The Hartree–Fock weight in hydrogen peroxide, from energy moments

Hydrogen peroxide, HOOH, is a chain H–O–O–H with dihedral angle τ (0° is cis), with its middle bond along z. It has O–H = 0.97 Å, O–O = 1.44 Å, ∠HOO = 100° and τ = 121°. Ĥ is the Coulomb Hamiltonian of 14 electrons (4 more are frozen) in 10 orbitals: 2a² 2b² 3b² 3a² 4a² 5a² 4b² of Hartree–Fock (RHF) in cc-pVDZ, and the 3 virtual combinations closest to the STO-3G space. Its rounded integrals define a finite-basis problem, not the continuum one. Energies are in mEh, with totals counted from E(RHF) = −150.784 Eh. The Fock levels are 2a −1472 (87% on O), 2b −1204 (82% on O), 3b −706 (85% on O), 3a −699 (80% on O), 4a −603 (99% on O), 5a −513 (96% on O), 4b −469 (98% on O), 5b 361 (98% on O), 6a 529 (62% on H) and 6b 552 (63% on H). Percentages are uncertified weights of orbitals on sets of like atoms and, below, of vectors in excitations i → a of the RHF determinant (only the largest are listed).

ψ is the lowest of 2500 ¹A states (in C₂), with energy E₀. Bound w = |⟨Φ|ψ⟩|², for the RHF determinant Φ, from its Lanczos coefficients a_k (diagonal) and b_k, which encode its energy moments, and a sharp floor under the second level. Bounds are rounded outwards. Widths are taken from the printed bounds; other table entries, intermediate steps and diagnostics use unrounded values.

As exceptions, (V/D)², the share of the variance and the share of the slack come from the printed numbers.

The second ¹A level (89% 4b → 5b), rounded down, is β = 190. A verified Cholesky factorization of Ĥ − β plus a rank-one term proves that only ψ lies below it (this step needs the whole matrix, and is not timed below). So w is Φ's whole weight below 190. These are the heaviest excitations in ψ, each with the norm V and mean energy D of its part of ĤΦ, and the first-order weight (V/D)² (all uncertified):
excitation | coupling V | energy D | (V/D)² | weight in ψ
4a² → 5b² | 118 | 1056 | 0.012 | 0.0077
4a 5a → 5b² | 80 | 929 | 0.0074 | 0.0051
3a 4a → 5b² | 86 | 1114 | 0.0060 | 0.0043
3b 3a → 6a 6b | 106 | 2090 | 0.0026 | 0.0037
5a² → 5b² | 63 | 854 | 0.0054 | 0.0029

Their V² make up 24% of the variance, b₁² = 425.84². With a₁ = 0, Cantelli's inequality gives w ≥ 190²/(190² + 425.84²) ≈ 0.166. Next, a₂ = 1984.94, so the Ritz values are 992.47 ∓ √(992.47² + 425.84²) = −87.50 and 2072.44. As E₀ is below the first, averaging (Ĥ − 2072.44)² in Φ gives w ≤ (425.84² + 2072.44²)/2159.94² ≈ 0.960 (Gauss). For the other side, the pivots of the Lanczos matrix minus β start from d₁ = −190, with d₂ = 1984.94 − 190 + 425.84²/190 = 2749.4. Closing the chain with a* = β + b₂²/d₂ = 190 + 770.97²/2749.4 = 406.2 makes β an eigenvalue, with the levels −163.9, 190 and 2365.1 (Gauss–Radau) and the lowest eigenvector (1, −0.3849, 0.5205). No spectrum with these moments has less weight below β (Chebyshev–Markov–Stieltjes), so w ≥ 1/(1 + 0.3849² + 0.5205²) ≈ 0.704.

Repeating this for 10 steps (58 ms to find a_k and b_k), the lowest levels also enclose E₀ (Lehmann, Ritz). The last column uses the uncertified w = 0.94057:
k | a_k | b_k | d_k | a* | E₀ ≥ | E₀ ≤ | w ≥ | w ≤ | width/(1 − w)
1 | 0 | 426 | −190 | −764 | −954.5 | 0 | 0.166 | 1 | 14
2 | 1985 | 771 | 2749 | 406 | −164.0 | −87.5 | 0.704 | 0.960 | 4.3
3 | 2773 | 1277 | 2367 | 879 | −112.2 | −96.7 | 0.876 | 0.948 | 1.2
4 | 3349 | 1450 | 2470 | 1041 | −102.6 | −98.7 | 0.922 | 0.944 | 0.37
5 | 3681 | 1817 | 2639 | 1441 | −100.5 | −99.2 | 0.9342 | 0.9419 | 0.13
6 | 3965 | 1730 | 2524 | 1376 | −99.84 | −99.45 | 0.9383 | 0.9412 | 0.049
7 | 4039 | 1982 | 2663 | 1665 | −99.66 | −99.51 | 0.9397 | 0.9409 | 0.020
8 | 4003 | 2116 | 2338 | 2105 | −99.600 | −99.536 | 0.94014 | 0.94072 | 0.0098
9 | 4936 | 2344 | 2831 | 2131 | −99.577 | −99.547 | 0.94035 | 0.94065 | 0.0050
10 | 4895 | 1996 | 2764 | 1631 | −99.565 | −99.553 | 0.94047 | 0.94060 | 0.0022

At k = 3, 90% of the slack is in the lower bound, whose spectrum puts 0.080 at 190. The true second level has 4.7×10⁻⁵, and the heaviest excited levels have 0.0053 at 1151 (18% 3a 4a → 5b²), 0.0044 at 1577 (9.3% 3b 3a → 6a 6b) and 0.0034 at 1594 (12% 3b² → 6b²), uncertified. Lowering β to 45 or −42 would leave w ≥ 0.734 or 0.327. Knowing E₀ = −99.56 would give Eckart's w ≥ 190/289.56 ≈ 0.656, and Gordon's w ≤ 1/(1 + (99.56/425.84)²) ≈ 0.949, and then [0.909, 0.943] at k = 2, [0.9337, 0.9412] at k = 3 and [0.9387, 0.9409] at k = 4.

Varying O–O, with new orbitals each time:
O–O | b₁ | a₂ | b₂ | β | w ≥ (Cantelli) | w at k = 2 | w later | heaviest excitation
1.30 Å | 424 | 2195 | 780 | 330 | 0.377 | [0.841, 0.967] | [0.9522, 0.9549] at k = 5 | 0.27% 3b 3a → 6a 6b
1.44 Å | 426 | 1985 | 771 | 190 | 0.166 | [0.704, 0.960] | [0.9383, 0.9412] at k = 6 | 0.77% 4a² → 5b²
1.70 Å | 430 | 1745 | 836 | 28 | 0.004 | [0.265, 0.949] | [0.8934, 0.8985] at k = 8 | 4.5% 5a² → 5b²
1.90 Å | 434 | 1636 | 887 | −52 | none | [0.037, 0.942] | [0.8452, 0.8498] at k = 11 | 11% 5a² → 5b²
2.30 Å | 444 | 1501 | 961 | −155 | none | [0, 0.931] | [0.7401, 0.7441] at k = 15 | 22% 5a² → 5b²

So w falls at each step from 1.30 Å to 2.30 Å.